A moment hierarchy for spins 7/2 on an icosidodecahedron

All 30 sites have spin s = 7/2. H = Σ J Sᵢ·Sⱼ over 60 bonds:
J = 1 on the path 1–2–…–30, 1–3, 1–16, 1–17, 2–8, 2–20, 3–5, 4–14, 4–15, 5–7, 6–12, 6–13, 7–9, 8–20, 9–11, 10–21, 10–22, 11–29, 12–29, 13–27, 14–27, 15–25, 16–25, 17–19, 18–23, 18–24, 19–21, 22–30, 23–30, 24–26, 26–28, 28–30
It has 1.2×10²⁷ states and 120 site symmetries. Enclose its ground-state energy E₀.

Bounds are rounded outwards (lower ones down, upper ones up). Gaps and percentages come from the printed bounds.

Luttinger–Tisza. The matrix J has det(x − J) = (x + 2)¹⁰(x + 1)⁴(x − 1)⁴(x − 2)⁵(x − 4)(x² − 2x − 4)³. Its lowest eigenvalue is −2 (10-fold), so J + μ ⪰ 0 for μ = 2. Then H + ½Σ μSᵢ² is a sum of squares, and E₀ ≥ −½Σ μ s(s+1) = −½(30×2×15.75) ≥ −472.50. With s² instead, unentangled states have ⟨H⟩ ≥ −367.50.

Or split H into solvable pieces and their symmetry images, and add up the minima. S(A) sums the spins on the sites A:
  0.5 S(1,2,3)² ≥ 0.5×(1/2)×(3/2) = 0.375 [20 images]
Subtract the squares' s(s+1) terms, 30×15.75 = 472.5. So E₀ ≥ 20×0.375 − 472.5 = −465. Luttinger–Tisza's optimum would make 0.5 S(1,2,3)² ≈ 0.00, below its minimum.

Matrix-product states of spin 1 keeping 10, 30, 100 and 300 multiplets (350 s) certify E₀ ≤ −369.23, −390.81, −401.60 and −405.81. From below, minimize ⟨H⟩ over moments that obey ⟨O†O⟩ ≥ 0 for O in a growing span of operators, and two commutator conditions that any ground state meets. Quadratics are Sᵢ·Sⱼ, Sᵢ×Sⱼ and the symmetric traceless tensors SᵢᵃSⱼᵇ (also with i = j). Gaps are relative to the best trial energy, −405.81:
  the identity and the 30 spins, which is Luttinger–Tisza with the best μ (8 moments, <0.1 s): E₀ ≥ −472.50, gap 16%
  + quadratics on the 60 bonds (94 moments, 0.2 s): E₀ ≥ −429.85, gap 5.9%
  + quadratics on 180 pairs within distance 2 (432 moments, 1 s): E₀ ≥ −428.52, gap 5.6%
  + quadratics on all 435 pairs (892 moments, 10 s): E₀ ≥ −427.84, gap 5.4%
  + ⟨[H, Sᵢ·Sⱼ×Sₖ]⟩ = 0 (892 moments, 7 s): E₀ ≥ −427.64, gap 5.4%
  + ⟨[O†, [H, O]]⟩ ≥ 0 (892 moments, 17 s): E₀ ≥ −423.80, gap 4.4%
  + Sᵢ(Sⱼ·Sₖ) and Sᵢ·Sⱼ×Sₖ on connected sites (2447 moments, 36 s): E₀ ≥ −417.31, gap 2.8%
So −13.911 ≤ E₀/30 ≤ −13.527. Entanglement gains at least −367.5 + 405.81 = 38.31, and the enclosure's width, 11.5, is 30% of that.

The quadratics gain 44.66 in reaching −427.84. That bound falls to −436.61 (20% of the gain lost) without Sᵢ·Sⱼ, falls to −472.50 (100% of the gain lost) without Sᵢ×Sⱼ and falls to −427.96 (under 1% of the gain lost) without the tensors.

Uncertified mean ⟨Sᵢ·Sⱼ⟩ in the last relaxation (trial state in brackets):
  distance 1: −6.96 (−6.76) on 60 pairs like 1–2
  distance 2: 1.62 (1.23) on 60 pairs like 1–4, 4.40 (4.50) on 60 pairs like 1–5
  distance 3: −1.27 (−2.11) on 60 pairs like 1–6, −3.11 (−2.33) on 60 pairs like 1–7
  distance 4: 1.50 (1.08) on 60 pairs like 1–10, −0.27 (0.96) on 60 pairs like 1–11
  distance 5: 0.52 (−1.96) on 15 pairs like 1–29
The pieces' gap of 15% arises as the trial state's unrounded correlations give 0.5 S(1,2,3)² ≈ 3.3 against 0.375.

With ⟨H⟩ at most the trial energy, quadratics and commutators certify that in any ground state ⟨Sᵢ·Sⱼ⟩, averaged over the 60 pairs like 1–4, is in [−0.27, 3.98], which leaves its sign open. Likewise S(S+1) ≤ 183.6, so the total spin is at most 13.